Boundary terms in a cluster bound for the Hubbard model on the square bilayer at n = 3/4

Spin-½ electrons move on an infinite two-dimensional lattice with sites A and B in each cell. Each cell's bonds, with the far end's cell offset in brackets, are of two types:
  α: A–A(1,0), B–B(1,0), A–A(0,1), B–B(0,1)
  β (between the layers): A–B
Each site has five bonds.

  H = −Σ_bonds t T_ij + Σ_sites U d_i,

with T_ij = Σ_σ (c†_iσ c_jσ + h.c.), n_i = n_i↑ + n_i↓ and d_i = n_i↑ n_i↓. Here t = 1 and U = 8. There are n = 3/4 electrons per site, or 3/2 per cell, and e is the ground-state energy per site.

Take the cluster A00 B00 A01 B01 A10, with sites numbered 1 to 5 in that order. Sites are named by position, so B10 is site B of cell (1,0). Which equalities between the means of equivalent operators raise its lower bound on e most, starting from equal weights?

Bounds are rounded outwards (lower ones down, upper ones up). Gaps and percentages come from the printed numbers.

Averaging a ground state over the lattice's symmetries keeps its energy and gives equivalent terms equal means. All sites are equivalent. So if a cluster operator h has the same total coefficient, for each type of term, as one cell of H − μ Σ n_i, then 2e − 1.5μ = ⟨h⟩, which is at least the lowest level λ of h over all sectors of particle number and Sᶻ. Each bound has its own best μ, and a cluster's means refer to a mixture of the lowest states of h with the right density. The cluster has the bonds α 13 15 24, β 12 34. Equal weights give
  h = −(4/3)(T_13 + T_15 + T_24) − 0.5(T_12 + T_34) + 3.2(d_1 + d_2 + d_3 + d_4 + d_5) − μ[0.4(n_1 + n_2 + n_3 + n_4 + n_5)],
and e ≥ −2.2822 at μ ≈ −0.25. The largest sector has 100 states. Some of the means that should agree are (uncertified)
  d_1 0.111, d_2 0.082, d_3 0.032, d_4 0.090, d_5 0.036;
  T_13 1.265, T_15 1.281, T_24 1.496;
  T_12 0.190, T_34 0.410;
  n_1 0.817, n_2 0.841, n_3 0.580, n_4 0.856, n_5 0.656.

Upper bounds come from trial states. Uncorrelated sites, filled at random so as to minimize just the on-site terms, have energy 0. A Hartree–Fock state in a tripled cell (local spins up to 0.36, a net spin of 0.04 per site, densities that differ by up to 0.33 on equivalent sites) gives e ≤ −0.8344. Separate strips holding 4/5 of the bonds, in matrix-product states of bond dimension 120, give e ≤ −0.9160. A gap is the distance from a lower bound to −0.9160, relative to the energy 0.9160 gained over the uncorrelated sites.

If operators F and G are equivalent in the lattice, a multiple of F − G may be added to h, and the best one forces ⟨F⟩ = ⟨G⟩. We write S_i for the spin at i, X_ij = Σ_σ (c†_iσ c_jσ + h.c.) n_i,−σ, Y_ij = Σ_σ (c†_iσ c_jσ + h.c.)(n_i,−σ − n_j,−σ)² and R_kij = c†_k↑ c†_k↓ (c_i↓ c_j↑ + c_j↓ c_i↑) + h.c. For the five types of operator whose means disagree most, among simple ones on up to three orbitals, imposing just the most violated relation gives
  T_23 − T_25, with mean 0.693: e ≥ −2.2394;
  n_1 T_23 − n_1 T_25, with mean 0.620: e ≥ −2.2420;
  n_5 T_23 − n_3 T_25, with mean 0.576: e ≥ −2.2444;
  Y_24 − Y_13, with mean 0.465: e ≥ −2.2532;
  n_1 T_24 − n_3 T_24, with mean 0.376: e ≥ −2.2592.
Each step below makes such trials and keeps the best, reoptimizing all coefficients. An arrow is a translation, and ~ another symmetry.
step | F | G | their sites | ⟨F⟩, ⟨G⟩ before | both after | lower bound | its rise as a share of the starting gap
1 | T_23 | T_25 | B00 A01 ~ B00 A10 | 0.412, −0.281 | 0.038 | −2.2394 | 3.1%
2 | Y_24 | Y_13 | B00 B01 ~ A00 A01 | 1.308, 0.730 | 0.973 | −2.1801 | 4.3%
3 | X_13 | X_51 | A00 A01 ~ A10 A00 | 0.599, 0.226 | 0.445 | −2.1466 | 2.5%
4 | X_15 | X_31 | A00 A10 ~ A01 A00 | 0.523, 0.328 | 0.411 | −2.1329 | 1.0%
5 | X_23 | X_25 | B00 A01 ~ B00 A10 | 0.096, 0.009 | 0.055 | −2.1216 | 0.8%
6 | S_1·S_3 | S_2·S_4 | A00 A01 ~ B00 B01 | −0.228, −0.287 | −0.247 | −2.1152 | 0.5%
7 | T_24 | T_13 | B00 B01 ~ A00 A01 | 1.294, 1.208 | 1.228 | −2.1055 | 0.7%
8 | n_2 T_14 | n_1 T_25 | B00 A00 B01 ~ A00 B00 A10 | 0.081, −0.002 | 0.031 | −2.1039 | 0.1%
9 | n_4 T_13 | n_3 T_24 | B01 A00 A01 ~ A01 B00 B01 | 0.951, 0.874 | 0.896 | −2.1012 | 0.2%
10 | R_425 | R_514 | B01 B00 A10 ~ A10 A00 B01 | 0.018, −0.031 | −0.018 | −2.0976 | 0.3%
11 | n_2 T_15 | n_1 T_24 | B00 A00 A10 ~ A00 B00 B01 | 0.955, 0.888 | 0.902 | −2.0948 | 0.2%
12 | R_314 | R_125 | A01 A00 B01 ~ A00 B00 A10 | 0.101, 0.053 | 0.077 | −2.0918 | 0.2%

At step 5 the largest mismatch, 0.122 between T_14 and T_25, would have gained 0.0025, against 0.0113 for the one kept. Steps 1, 2, 3, 4, 5, 6, 8, 9, 10, 11 and 12 bring in operators that h did not contain. Rounded to three decimals, the final certificate, at μ = 0.709, adds to h
  0.01(T_23 − T_25) − 0.483(Y_24 − Y_13) + 0.596(X_13 − X_51) + 0.132(X_15 − X_31) + 0.428(X_23 − X_25) + 0.774(S_1·S_3 − S_2·S_4) + (T_24 − T_13) + 0.106(n_2 T_14 − n_1 T_25) + 0.249(n_4 T_13 − n_3 T_24) + 0.343(R_425 − R_514) + 0.161(n_2 T_15 − n_1 T_24) + 0.251(R_314 − R_125).
With 0, 1, 2, … electrons the lowest levels are about 0.00, −3.06, −4.83, −5.247, −5.248, −5.247, −3.76, −0.54, 3.27, 7.99, 13.16. The proved minimum gives e ≥ [−5.2476 + 0.709 × 1.5]/2 ≥ −2.0921. A separate certificate, not shown, has less rounded coefficients, and its own minimum over all particle numbers gives −2.0918.

Optimizing the weights of H's terms imposes 11 relations and gives −2.0969. Whole families, with P_ij = c†_i↑ c†_i↓ c_j↓ c_j↑ + h.c. and S_ij = ½ c†_i σ c_j + h.c. (σ being the Pauli matrices), add to that:
family | more relations | lower bound | share of that gap closed
+ X_ij | 15 | −2.0618 | 3.0%
+ S_k·S_ij | 17 | −2.0695 | 2.3%
+ n_k T_ij | 17 | −2.0706 | 2.2%
+ d_k T_ij | 17 | −2.0711 | 2.2%
+ R_kij | 17 | −2.0744 | 1.9%
+ Y_ij | 5 | −2.0757 | 1.8%
+ T_ij | 2 | −2.0794 | 1.5%
+ n_k S_i·S_j | 17 | −2.0834 | 1.1%
+ n_i d_j | 15 | −2.0853 | 1.0%
+ d_k S_i·S_j | 17 | −2.0882 | 0.7%
+ n_i n_j | 5 | −2.0913 | 0.5%
+ S_i·S_j | 5 | −2.0917 | 0.4%
+ P_ij | 5 | −2.0929 | 0.3%
+ n_k n_i n_j | 5 | −2.0943 | 0.2%
+ d_i d_j | 5 | −2.0948 | 0.2%
+ the families on up to two orbitals together | 57 | −2.0526 | 3.8%
The first eight families' largest mismatches at the optimized weights are X_23 0.205 against X_52 −0.007; S_5·S_12 0.026 against S_2·S_34 −0.171; n_5 T_23 0.339 against n_3 T_25 −0.171; d_5 T_23 0.026 against d_3 T_25 −0.027; R_234 0.134 against R_512 −0.006; Y_23 0.238 against Y_25 −0.019; T_23 0.441 against T_25 −0.115; n_2 S_3·S_4 0.013 against n_5 S_1·S_2 −0.015.
The last row took 2 s from a warm start, and the twelve chosen relations reach 83% of its gain over their starting point.

The gap 1.1366 of the best bound splits among the terms of H by the difference of their uncertified means:
term | coefficient per site | mean in the bound | in the best trial state | part of the gap
d_i | 8 | 0.064 | 0.028 | −0.288
T_ij on α bonds | −2 | 1.210 | 0.454 | 1.512
T_ij on β bonds | −0.5 | 0.286 | 0.460 | −0.087

Result: −2.0526 ≤ e ≤ −0.9160, a gap of 124%. The lower bound comes from adding the families on up to two orbitals together, by a separate certificate that is not shown. The best mean-field energy found, −0.8344, is too high by 0.0816 to 1.2182.